Casimir bounds for Mn₁₂ as a cubane inside an eight-membered ring

Sites 1, 2, 3, 4 are Mn⁴⁺ (s = 3/2); sites 5…12 are Mn³⁺ (s = 2). H = Σ J Sᵢ·Sⱼ over 26 bonds (model values, cm⁻¹):
J = 60 on 1–5, 2–7, 3–9, 4–11
J = 30 on 1–6, 1–12, 2–6, 2–8, 3–8, 3–10, 4–10, 4–12
J = −10 on 1–2, 1–3, 1–4, 2–3, 2–4, 3–4
J = −5 on 5–6, 5–12, 6–7, 7–8, 8–9, 9–10, 10–11, 11–12
Bound E₀, the lowest of its 1.0×10⁸ energies, by splitting H into solvable pieces.

Bounds, including those in the coupled state's steps, are rounded outwards (lower ones down, upper ones up). Gaps, the slack and its shares come from the printed numbers.

If H is a sum of pieces, E₀ is at least the sum of their lowest eigenvalues. S(A) sums the spins on the sites A, so S(A)² = Σ s(s+1) + 2Σ Sᵢ·Sⱼ. Two such spins of sizes a and b, coupled to c (written a ⊗ b → c), have S(A)·S(B) = [c(c+1) − a(a+1) − b(b+1)]/2. Images are under the 8 symmetries generated by (2 4)(6 12)(7 11)(8 10) and (1 2)(3 4)(5 7)(8 12)(9 11).

Minimizing each bond, E₀ ≥ −6×10×(3/2)×(3/2) − 4×60×(3/2)×(2 + 1) − 8×30×(3/2)×(2 + 1) − 8×5×2×2 = −2455. That would need S₁·S(5,6,12) = −3×4.5 = −13.5, below its minimum −10.5.

A star is a site with some of its neighbours. A linear program shares the couplings among stars:
  30 S₁·S(5,6) ≥ −30×(3/2)×(4 + 1) = −225 [8 images]
  −10 S₁·S₂ ≥ −10×(3/2)×(3/2) = −22.5; likewise S₁·S₄, S₂·S₃ and S₃·S₄
  −10 S₁·S₃ ≥ −10×(3/2)×(3/2) = −22.5; likewise S₂·S₄
  −5 S₅·S₆ ≥ −5×2×2 = −20; likewise S₅·S₁₂, S₆·S₇, S₇·S₈, S₈·S₉, S₉·S₁₀, S₁₀·S₁₁ and S₁₁·S₁₂
Pairs in several pieces get their full J: 2×30 = 60 on 1–5 (and pairs equivalent by symmetry). So E₀ ≥ −8×225 − 4×22.5 − 2×22.5 − 8×20 = −2095. Triangles and tetrahedra such as S(1,2,3,4)² gain nothing. Bicliques such as S(1,2)·S(3,4,6) gain nothing.

Any state's mean energy bounds E₀ from above. A collinear state with 5…12 down satisfies every bond and gives −4×180 − 8×90 − 6×22.5 − 8×20 = −1735. In a coupled state Sᵢ acts as gᵢS(A) (projection theorem), with g = 1 at first. Joining A to B adds the energy K times the product S(A)·S(B), where K = Σ J gᵢgⱼ over the bonds between them:
  Align S(5,6,12) to 6: g = 1/3, inner bonds −2×5×4 = −40.
  Align S(8,9,10) to 6: g = 1/3, inner bonds −2×5×4 = −40.
  S₃ with S(8,9,10), 3/2 ⊗ 6 → 9/2: product (24.75 − 3.75 − 42)/2 = −10.5, K = 2×30×(1/3) + 60×(1/3) = 40, energy −420; g scales by (3.75 − 10.5)/24.75 = −3/11 and 14/11.
  S(3,8,9,10) with S₁₁, 9/2 ⊗ 2 → 13/2: product (48.75 − 24.75 − 6)/2 = 9, K = −5×(14/33) = −70/33, energy −210/11; g scales by (24.75 + 9)/48.75 = 9/13 and 4/13.
  S₁ with S(5,6,12), 3/2 ⊗ 6 → 9/2: product (24.75 − 3.75 − 42)/2 = −10.5, K = 60×(1/3) + 2×30×(1/3) = 40, energy −420; g scales by (3.75 − 10.5)/24.75 = −3/11 and 14/11.
  S(1,5,6,12) with S(3,8,9,10,11), 9/2 ⊗ 13/2 → 11: product (132 − 24.75 − 48.75)/2 = 29.25, K = −10×(−3/11)×(−27/143) − 5×(4/13)×(14/33) = −5510/4719, energy −8265/242; g scales by (24.75 + 29.25)/132 = 9/22 and 13/22.
  S(1,3,5,6,8…12) with S₄, 11 ⊗ 3/2 → 19/2: product (99.75 − 132 − 3.75)/2 = −18, K = −2×10×(−27/242) + 2×30×(21/121) + 60×(2/11) = 2850/121, energy < −423.966; g scales by (132 − 18)/99.75 = 8/7 and −1/7.
  S(1,3,4,5,6,8…12) with S₇, 19/2 ⊗ 2 → 23/2: product (143.75 − 99.75 − 6)/2 = 19, K = −2×5×(24/121) = −240/121, energy −4560/121; g scales by (99.75 + 19)/143.75 = 19/23 and 4/23.
  S(1,3…12) with S₂, 23/2 ⊗ 3/2 → 10: product (110 − 143.75 − 3.75)/2 = −18.75, K = −2×10×(−2052/19481) − 10×(−19/161) + 2×30×(456/2783) + 60×(4/23) > 23.55269, energy < −441.612.
So E₀ ≤ −2×40 − 2×420 − 210/11 − 8265/242 − 423.966 − 4560/121 − 441.612 < −1876.5, with S = 10.

method | certified E₀ | relative gap to −1955.3
26 bonds | ≥ −2455.0 | 26%
+ 288 stars | ≥ −2095.0 | 7.1%
+ 17 triangles and tetrahedra | ≥ −2095.0 | 7.1%
+ 27 bicliques | ≥ −2095.0 | 7.1%
+ mixtures of S(A)², S(B)², S(A)·S(B) on pairs, ≤ 6 connected sites, stars or bicliques (0.3 s) | ≥ −2095.0 | 7.1%
SDP, ⟨O†O⟩ ≥ 0 for O linear in the spins (13 moments, <0.1 s) | ≥ −2741.9 | 40%
SDP, O quadratic (330 moments, 1 s) | ≥ −1957.7 | 0.12%
collinear | ≤ −1735.0 | 11%
coupled | ≤ −1876.5 | 4.0%
matrix-product state (80 multiplets kept, S = 10, 5 s) | ≤ −1955.3 | 0

Uncertified ⟨Sᵢ·Sⱼ⟩, averaged over images, in the matrix-product state (coupled state in brackets): 1.90 (1.99) on 1–2, 1.80 (1.86) on 1–3, −3.80 (−3.38) on 1–5, −3.23 (−3.30) on 1–6, 3.90 (3.90) on 5–6. The last split's slack, −1955.3 + 2095 = 139.7, divides among its pieces by how far their means in that state (from unrounded correlations) exceed their minima:
piece | mean | minimum | share with images
30 S₁·S(5,6) | −210.94 | −225 | 81%
−10 S₁·S₂ | −19.0 | −22.5 | 10%
−10 S₁·S₃ | −18.0 | −22.5 | 6%
−5 S₅·S₆ | −19.51 | −20 | 3%